Bound states of a network with three attractive vertices and two leads

The wires are AC, BE, DH, EH, FG of length 1; AB, CD, CF of length 2. Half-infinite leads start at A and H. A continuous ψ has the energy ∫ψ′² + Σαψ(vertex)², with α = −3 at A and E; α = −2 at D; α = 0 at G and H; α = 2 at B, C and F. Count the levels λ = −κ² below the continuum, and bound them.

Bounds on λ and κ are rounded outwards (lower ones down, upper ones up), and for the supersolution κ coth κℓ is rounded down and κ/sinh κℓ up. Percentages and factors come from the printed bounds, and are rounded up.

For given vertex values, named after the vertices, the least energy is approached with ψ linear on the wires and nearly constant on the leads:

−3A²/2 + 7B²/2 + 4C² − D²/2 − E² + 7F²/2 + G² + 2H² − AB − 2AC − 2BE − CD − CF − 2DH − 2EH − 2FG
= (G − F)² + (5/2)(F − C/5)² − (3/2)(A + B/3 + 2C/3)² + (11/3)(B + C/11 − 3E/11)² + (499/110)(C − 55D/499 + 10E/499)² − (277/499)(D − 5E/277 + 499H/277)² − (353/277)(E + 282H/353)² + (1629/353)H².

With three negative squares, there are exactly three negative levels.

Cutting every wire at its midpoint lowers all levels, and forcing ψ = 0 at a vertex's neighbours raises the lowest. Either way, each attractive vertex is left at the centre of a star, whose κ solves one equation.

vertex | cut star | pinned star
A | κ[1 + tanh(κ/2) + tanh(κ)] = 3, κ ≤ 1.249 | κ[1 + coth(κ) + coth(2κ)] = 3, κ ≥ 0.854
D | κ[tanh(κ/2) + tanh(κ)] = 2, κ ≤ 1.362 | κ[coth(κ) + coth(2κ)] = 2, κ ≥ 0.742
E | κ[2 tanh(κ/2)] = 3, κ ≤ 1.981 | κ[2 coth(κ)] = 3, κ ≥ 1.28

So −3.93 ≤ λ₁ ≤ −1.63.

For given vertex values, the least energy plus κ²∫ψ² is a quadratic form. Its matrix Q has the diagonal α + κ×(leads) + Σκ coth κℓ and the off-diagonals −κ/sinh κℓ. At κ = 1.45, (κ coth κℓ, κ/sinh κℓ) is (1.618, 0.720) for ℓ = 1; (1.458, 0.161) for ℓ = 2. Rounded down and applied to (2, 8, 1, 7, 55, 1, 1, 10), Q gives

A: 1.526×2 − 0.161×8 − 0.720×1 = 1.044
B: 5.076×8 − 0.161×2 − 0.720×55 = 0.686
C: 6.534×1 − 0.720×2 − 0.161×(7 + 1) = 3.806
D: 1.076×7 − 0.161×1 − 0.720×10 = 0.171
E: 0.236×55 − 0.720×(8 + 10) = 0.02
F: 5.076×1 − 0.161×1 − 0.720×1 = 4.195
G: 1.618×1 − 0.720×1 = 0.898
H: 4.686×10 − 0.720×(7 + 55) = 2.22

Such a positive vector with no negative row (a supersolution) makes Q positive semidefinite, so λ₁ ≥ −2.1025. In general Q has one negative pivot for each level below −κ². Take the pivots from A to H.

At κ = 1.444 they are 1.51, 5.05, 6.17, 1.06, 0.125, 5.06, 1.51, 0.029, and at 1.443 the negative one is H's −0.033, so −2.0852 ≤ λ₁ ≤ −2.0822.
At κ = 0.93 they are 0.179, 3.76, 0.456, 0.056, −1.73, 3.93, 1.08, 0.176, and at 0.929 the negative ones are E's −6.6 and H's −0.50, so −0.8649 ≤ λ₂ ≤ −0.8630.
At κ = 0.881 they are 0.062, 2.61, −15.0, 0.187, −0.660, 4.19, 1.06, 0.041, and at 0.88 the negative ones are C's −16, E's −0.66 and H's −0.0045, so −0.7762 ≤ λ₃ ≤ −0.7744.

Against those upper bounds, κ² of the deepest cut stars overstates the binding energies by at most 89%, a factor of 2.2 and a factor of 2.1, and the supersolution, with κ set just above the numerical ground state's, overstates the first by at most 0.98%.